The magnetization curve of the spin-½ XX bond-alternating chain

Each cell n ∈ ℤ has spins aₙ and bₙ of length ½ (ħ = 1), and

H = H₀ − h Sᶻ_total, with H₀ = Σₙ [aˣₙbˣₙ + aʸₙbʸₙ + 0.5 (bˣₙaˣₙ₊₁ + bʸₙaʸₙ₊₁)].

Bound M, the ground state's Sᶻ per cell, for h ≥ 0.

Bounds on energies, M and h are rounded outwards (lower ones down, upper ones up). Widths come from the printed bounds.

Let e(h) be the ground-state energy per cell. At h = 0.2, the translates of

K = 0.15 (aˣ₁bˣ₁ + aʸ₁bʸ₁) + 0.7 (aˣ₂bˣ₂ + aʸ₂bʸ₂) + 0.15 (aˣ₃bˣ₃ + aʸ₃bʸ₃) + 0.25 (bˣ₁aˣ₂ + bʸ₁aʸ₂) + 0.25 (bˣ₂aˣ₃ + bʸ₂aʸ₃) − 0.05 aᶻ₁ − 0.1 aᶻ₂ − 0.05 aᶻ₃ − 0.05 bᶻ₁ − 0.1 bᶻ₂ − 0.05 bᶻ₃

add up to H. The lowest sectors of K begin at −0.434 for total Sᶻ = −1 (15 states), −0.53973 for 0 (20), −0.53973 for 1 (15) and −0.497 for 2 (6). So e(0.2) ≥ −0.5398.

Below, L ≤ e comes in the same way from clusters of up to nine spins, with the best added operator that cancels between translates. These are separate certificates, which are not printed, and L(0.2) = −0.53254 improves on the bound from K. A matrix-product state with ⟨H₀⟩ ≤ ε and magnetization m (both rounded safely) gives e ≤ U = ε − hm, rounded up. Reversing all spins shows that M ≥ 0 for h > 0. A ground state at h is a trial state at h′, so (h′ − h)M ≤ U(h) − L(h′), and the best h′ on each side gives the last column. A cluster certificate proves M = 1 for h > 0.751.

h | ε | m | U | L | proved M
0 | −0.53177 | 0 | −0.53177 | −0.53254 | within ±0.0039
0.1 | −0.53177 | 0 | −0.53177 | −0.53254 | 0 to 0.0077
0.2 | −0.53177 | 0 | −0.53177 | −0.53254 | 0 to 0.093
0.3 | −0.4914 | 0.1506 | −0.5365 | −0.541 | 0.03 to 0.28
0.4 | −0.4425 | 0.2911 | −0.5589 | −0.5637 | 0.17 to 0.41
0.5 | −0.3847 | 0.4195 | −0.5944 | −0.5998 | 0.30 to 0.55
0.6 | −0.3068 | 0.5608 | −0.6432 | −0.6485 | 0.43 to 0.68
0.7 | −0.1823 | 0.7513 | −0.7082 | −0.7112 | 0.59 to 0.92
0.8 | 0 | 1 | −0.8 | −0.8 | 1

The trial energy −0.53177 exceeds L(0.2) by at most 0.00077, so M ≤ 0.00077/(0.2 − h) below 0.2. For 0 < h ≤ 0.15, this keeps M within 0 to 0.016. The trial state at h = 0 has, averaged over n, ⟨aˣₙbˣₙ + aʸₙbʸₙ⟩ = −0.467 and ⟨bˣₙaˣₙ₊₁ + bʸₙaʸₙ₊₁⟩ = −0.129.

At h = 0.1, the rows 0 and 0.2 give (−0.53254 + 0.53177)/0.1 ≤ M ≤ (−0.53177 + 0.53254)/0.1. That interval depends on the cluster (a run of sites in the order a₁, b₁, a₂, …) as follows. The row a₁…b₃ beats the −0.5398 of K on the same cluster, because K has only simple weights and no other added operator.

best of up to three clusters of each length, by the sum of both L | L(0) | L(0.2) | M(0.1) | width, as a part of saturation | time
a₁b₁a₂ | −0.56 | −0.583 | 0 to 0.52 | 52% | 0.05 s
a₁…b₂ | −0.56 | −0.56 | 0 to 0.29 | 29% | 0.06 s
a₁…a₃ | −0.5387 | −0.5387 | 0 to 0.070 | 7.0% | 0.1 s
a₁…b₃ | −0.5387 | −0.5387 | 0 to 0.070 | 7.0% | 0.1 s
a₁…a₄ | −0.534 | −0.534 | 0 to 0.023 | 2.3% | 0.2 s
a₁…b₄ | −0.534 | −0.534 | 0 to 0.023 | 2.3% | 0.5 s
first table (up to 9 spins) | −0.53254 | −0.53254 | 0 to 0.0077 | 0.77% | 4 s

The rounded table can't prove an exactly flat plateau, but it limits how wide one can be. A state of magnetization M has ⟨H₀⟩ ≥ L + hM for every row of the first table. To be a ground state it must lie at or below every trial energy, which is possible only between the fields listed here for chosen values of M.

M | ⟨H₀⟩ ≥ | lowest h | highest h
0 | −0.53254 | 0 | (−0.4914 + 0.53254)/0.1506 ≤ 0.28
1/2 | −0.3485 | (−0.3485 + 0.4425)/(0.5 − 0.2911) ≥ 0.44 | (−0.1823 + 0.3485)/(0.7513 − 0.5) ≤ 0.67